Closed-form bounds for a benzenoid C₃₄H₂₀ hydrocarbon of eight rings in the Hubbard model

The molecule is C₃₄H₂₀, with the SMILES c1ccc2cc3c(cc2c1)c1ccccc1c1ccc2cc4ccc5ccccc5c4cc2c13. Its 34 carbons, numbered in that order, have one π orbital each, and the 41 bonds are 1–2–…–10, 11–12–…–34, 1–10, 4–9, 6–34, 7–11, 11–16, 17–34, 20–33, 22–31 and 25–30. The Hamiltonian is H = −t Σ hᵢⱼ + U Σ nᵢ↑nᵢ↓, where hᵢⱼ = Σσ (c†ᵢσ cⱼσ + h.c.) hops along a bond. Here t = 1 and U = 3, so energies are in units of t.

We bracket E₀, the lowest energy of this finite lattice model with 34 π electrons, from the bond graph and its spectrum. Working figures are rounded, while bounds come from interval arithmetic.

Bounds are rounded outwards (lower ones down, upper ones up), and working figures to the nearest. Gaps and percentages come from the printed bounds.

The graph is bipartite, with the 17 atoms 1, 3, 5, 7, 9, 12, 14, 16, 18, 20, 22, 24, 26, 28, 30, 32 and 34 on one sublattice and 17 on the other, so by Lieb's theorem the ground state has spin 0. Its adjacency matrix A has no zero eigenvalues, and the eigenvalues are ±x, where y = x² solves y¹⁷ − 41y¹⁶ + 758y¹⁵ − … − 2209 = 0. So x = 2.6084, 2.4363, 2.2329, 2.1053, 1.8043, 1.7150, 1.4932, 1.4441, 1.3522, 1.2325, 1.1752, 1.0810, 0.9254, 0.8071, 0.6674, 0.5735 and 0.3895. Dropping the repulsion gives E₀ ≥ −2Σx ≥ −48.087.

At half filling the repulsion equals 1.5Σ(nᵢ − 1)². Give each atom all of its repulsion and half of each hop. Its d neighbours act as one orbital with hopping √d/2, so that star's lowest energy is 0.75 − √(0.5625 + d). With 20 of degree 2 and 14 of degree 3, E₀ ≥ −20×0.8508 − 14×1.1375 = −32.9410.

Langer and Mattis's bound splits H − 25.5 by spin, into two copies of Tσ + 0.75Σsᵢ(nᵢσ − ½), where Tσ is one spin's hopping and sᵢ = 2nᵢ,−σ − 1 = ±1 is conserved. With s the diagonal matrix of those signs, each is at least −½tr√(A² + 0.5625 − 0.75(As + sA)). Changing sign on one sublattice reverses only the last term, so by concavity it can be dropped:
E₀ ≥ 25.5 − tr√(A² + 0.5625) ≈ 25.5 − 2(2.7141 + 2.5491 + 2.3555 + 2.2349 + 1.9540 + 1.8718 + 1.6710 + 1.6272 + 1.5463 + 1.4428 + 1.3941 + 1.3157 + 1.1912 + 1.1018 + 1.0040 + 0.9441 + 0.8451) = −30.0254, and the certified bound is E₀ ≥ −30.026.

Counting closed walks avoids the eigenvalues. From tr A² = 82, Jensen's inequality gives E₀ ≥ 25.5 − 34√(41/17 + 0.5625) ≥ −33.137. The graph has 41 bonds, 62 two-bond paths, 95 three-bond paths, 14 three-armed stars and eight 6-cycles, so tr A⁴ = 2×41 + 4×62 = 330 and tr A⁶ = 2×41 + 12×62 + 6×95 + 12×14 + 12×8 = 1660. The Gauss rule with these moments of y = x² has nodes at the roots of 1124y² − 7345y + 6805, 1.1176 and 5.4171, with weights 23.7660 and 10.2340. It can only overestimate √(y + 0.5625), whose fourth derivative is negative, so E₀ ≥ −30.331, which recovers 90% of the 3.111 that Jensen lost.

For upper bounds, let the two spins fill the negative levels of −A with opposite staggered potentials ±Δ. At Δ = 0.8, with ω = √(x² + Δ²), each eigenvalue ±x contributes −x²/ω to the hopping energy and Δ/ω to the total staggered moment.

x | eigenvalues | ω | x²/ω | Δ/ω
2.6084 | 2 | 2.728 | 2.494 | 0.293
2.4363 | 2 | 2.564 | 2.315 | 0.312
2.2329 | 2 | 2.372 | 2.102 | 0.337
2.1053 | 2 | 2.252 | 1.968 | 0.355
1.8043 | 2 | 1.974 | 1.649 | 0.405
1.7150 | 2 | 1.892 | 1.555 | 0.423
1.4932 | 2 | 1.694 | 1.316 | 0.472
1.4441 | 2 | 1.651 | 1.263 | 0.485
1.3522 | 2 | 1.571 | 1.164 | 0.509
1.2325 | 2 | 1.469 | 1.034 | 0.545
1.1752 | 2 | 1.422 | 0.971 | 0.563
1.0810 | 2 | 1.345 | 0.869 | 0.595
0.9254 | 2 | 1.223 | 0.700 | 0.654
0.8071 | 2 | 1.136 | 0.573 | 0.704
0.6674 | 2 | 1.042 | 0.427 | 0.768
0.5735 | 2 | 0.984 | 0.334 | 0.813
0.3895 | 2 | 0.890 | 0.170 | 0.899

The hopping energy is −41.808, and the moment per atom is m = 0.5372. Each atom's double occupancy is (1 − mᵢ²)/4, and uneven moments only lower the total, so this spin-density wave's repulsion is at most 25.5(1 − m²) ≈ 18.141, and E₀ ≤ −23.667. A self-consistent unrestricted determinant reaches −23.731, with |n↑ − n↓| = 0.62 (5, 8, 21), 0.61 (32), 0.60 (19, 23, 24), 0.59 (3, 10, 18, 26), 0.58 (12, 15, 29), 0.57 (1, 2, 28), 0.56 (13, 14, 27), 0.50 (34), 0.48 (7, 17, 31), 0.47 (6, 11, 16, 30, 33) and 0.46 (4, 9, 20, 22, 25) on the atoms in brackets.

The free determinant Φ can also be mixed with Σ(nᵢ↑ − ½)(nᵢ↓ − ½)Φ. Φ's bond orders pᵢⱼ = (sign A)ᵢⱼ run from 0.428 on 7–11 to 0.782 on 23–24. Before rounding, they have Σp⁴ = 5.679 over all pairs and Σp³ = 8.838 over bonds. By Wick's theorem the new state has norm² v = (34 + 2×5.679)/16 = 2.835, and lies (48.087 + 2×8.838)/(4v) = 5.799 above Φ. This two-state mixture has about −22.587 + 2.8995 − √(2.8995² + 9v), and gives E₀ ≤ −25.511.

A product of singlets puts the six-electron ground state on the hexagons {1, 2, 3, 4, 9, 10}, {11, 12, 13, 14, 15, 16}, {17, 18, 19, 20, 33, 34} and {25, 26, 27, 28, 29, 30} (at most −4.4333 each) and the two-electron one on 5–6, 7–8, 21–22, 23–24 and 31–32 (1.5 − √6.25 = −1.0000 each). The other 12 bonds average to zero, so E₀ ≤ −22.733.

With the two-state mixture, −30.026 ≤ E₀ ≤ −25.511, a gap of 18% of that state's binding energy from separate atoms. The ground state is also a trial state at any other U′, with energy E₀ + (U′ − 3)D, where D = Σ⟨nᵢ↑nᵢ↓⟩. Langer and Mattis's bound is −44.080 at U′ = 0.5 and −17.969 at U′ = 7.5, so (−17.969 + 25.511)/4.5 ≤ D ≤ (−25.511 + 44.080)/2.5. The mean double occupancy D/34 therefore lies between 0.049 and 0.219.